A random-field ferromagnet on the two-leg ladder, repeating every 18 sites

The infinite two-leg ladder consists of the integer points (x, y) with y = 0 or 1, with metric R² = x² + y². Spins σ = ±1 have H = −Σ J σσ′ − Σ η σ, with bonds on the pairs at R² = 1. The couplings have period (9,0). A cell's sites are a (0,0), b (1,0), c (2,0), d (3,0), e (4,0), f (5,0), g (6,0), h (7,0), i (8,0), j (0,1), k (1,1), l (2,1), m (3,1), n (4,1), o (5,1), p (6,1), q (7,1), r (8,1). Two letters name a bond, which may cross into the next cell. Unless listed, J = 1 and η = 0.

Sample 1: η = −2 on i, k; η = 2 on h, o, r.
Sample 2: η = −1 on e, h, m, o, r; η = 1 on a, d, g, p; η = −2 on i, n; η = −3 on l; η = 3 on f, j, k, q.
Sample 3: η = 1 on c; η = −2 on h; η = 2 on o; η = −3 on b, g, m, p; η = 3 on a, n, q.
Sample 4: η = −1 on b, k, r; η = 1 on f, n; η = −2 on h; η = 2 on o, p; η = −3 on a, c, d; η = 3 on g, q.

Bound each sample's ground-state energy per cell, E₀, over all configurations of the infinite lattice.

Per cell, E = −S + 2W, where S is the sum of the strengths |J| and |η|, and W is that sum over the broken (positive) terms. A path of bonds between opposite fields, written [a…b], must break a bond or an end's field. If such paths are weighted so that those through each term add to at most its strength, their total weight is at most W. Those tried here repeat no letter and have at most 6 terms.

Sample 1 has S = 37. Its shortest candidates have 3 terms ([hi], [ir]), and the best weights give W ≥ 2. Breaking hi, ir in every cell would pay for these, but gives [kjr] no break. Allowing up to 4, 5, 6 terms (3, 6, 18 candidates) gives 3, 3, 4.
The certificate puts weight 1 on [hi], [ir], [kjr], [klmno]. So E₀ ≥ −37 + 2·4 = −29.
Setting σ = +1 on the whole cell breaks i, k (a single letter is a field), so W = 4 and E₀ = −29. The shortest paths proved 50% of W. A ground state can break terms with spare strength only at zero density, and here these are ab, ai, aj, bc, bk, cd, cl, de, dm, ef, en, fg, fo, gh, gp, hq, op, pq, qr, h, o.

Sample 2 has S = 55. Its shortest candidates have 3 terms ([ai], [de], [dm], [ef], [fo], [gh], [hq], [jr], [kl], [op], [qr]), and the best weights give W ≥ 7. Breaking ai, kl, d, e, h, o, r in every cell would pay for these, but gives [fen] no break. Allowing up to 4, 5 terms (37, 83 candidates) gives 9, 10.
The certificate puts weight 1 on [ai], [dm], [ef], [fo], [gh], [kl], [qr], [irj], [nop], [kbcl]. So E₀ ≥ −55 + 2·10 = −35.
Setting σ = −1 only on c, d, e, l, m, n breaks bc, ef, kl, no, d, h, i, o, r, so W = 10 and E₀ = −35. The shortest paths proved 70% of W. Strength is spare on ab, aj, cd, de, en, fg, gp, hi, hq, jk, lm, mn, pq, f, j, k, l, n, q.

Sample 3 has S = 53. Its shortest candidates have 3 terms ([ab], [bc], [hq], [mn], [op], [pq]), and the best weights give W ≥ 6. Breaking ab, bc, hq, mn, op, pq in every cell would pay for these, but gives [aih] no break. Allowing up to 4, 5 terms (15, 29 candidates) gives 8, 10.
The certificate puts weight 1 on [ab], [bc], [hq], [mn], [op], [pq], [aih], [gfo], [ajkb], [mden]. So E₀ ≥ −53 + 2·10 = −33.
Setting σ = +1 only on a, i, j, n, o, q, r breaks ab, en, fo, hi, hq, jk, mn, op, pq, c, so W = 10 and E₀ = −33. The shortest paths proved 60% of W. Strength is spare on cd, cl, ef, gh, gp, ir, jr, kl, lm, no, qr, g, m, n, p, q.

Sample 4 has S = 53. Its shortest candidates have 3 terms ([gh], [hq], [qr]), and the best weights give W ≥ 3. Breaking gh, hq, qr in every cell would pay for these, but gives [def] no break. Allowing up to 4 terms (10 candidates) gives 5.
The certificate puts weight 1 on [gh], [hq], [qr], [def], [dmn]. So E₀ ≥ −53 + 2·5 = −43.
Setting σ = +1 only on e, f, g, n, o, p, q breaks de, gh, hq, mn, qr, so W = 5 and E₀ = −43. The shortest paths proved 60% of W.

All this took 0.1 s.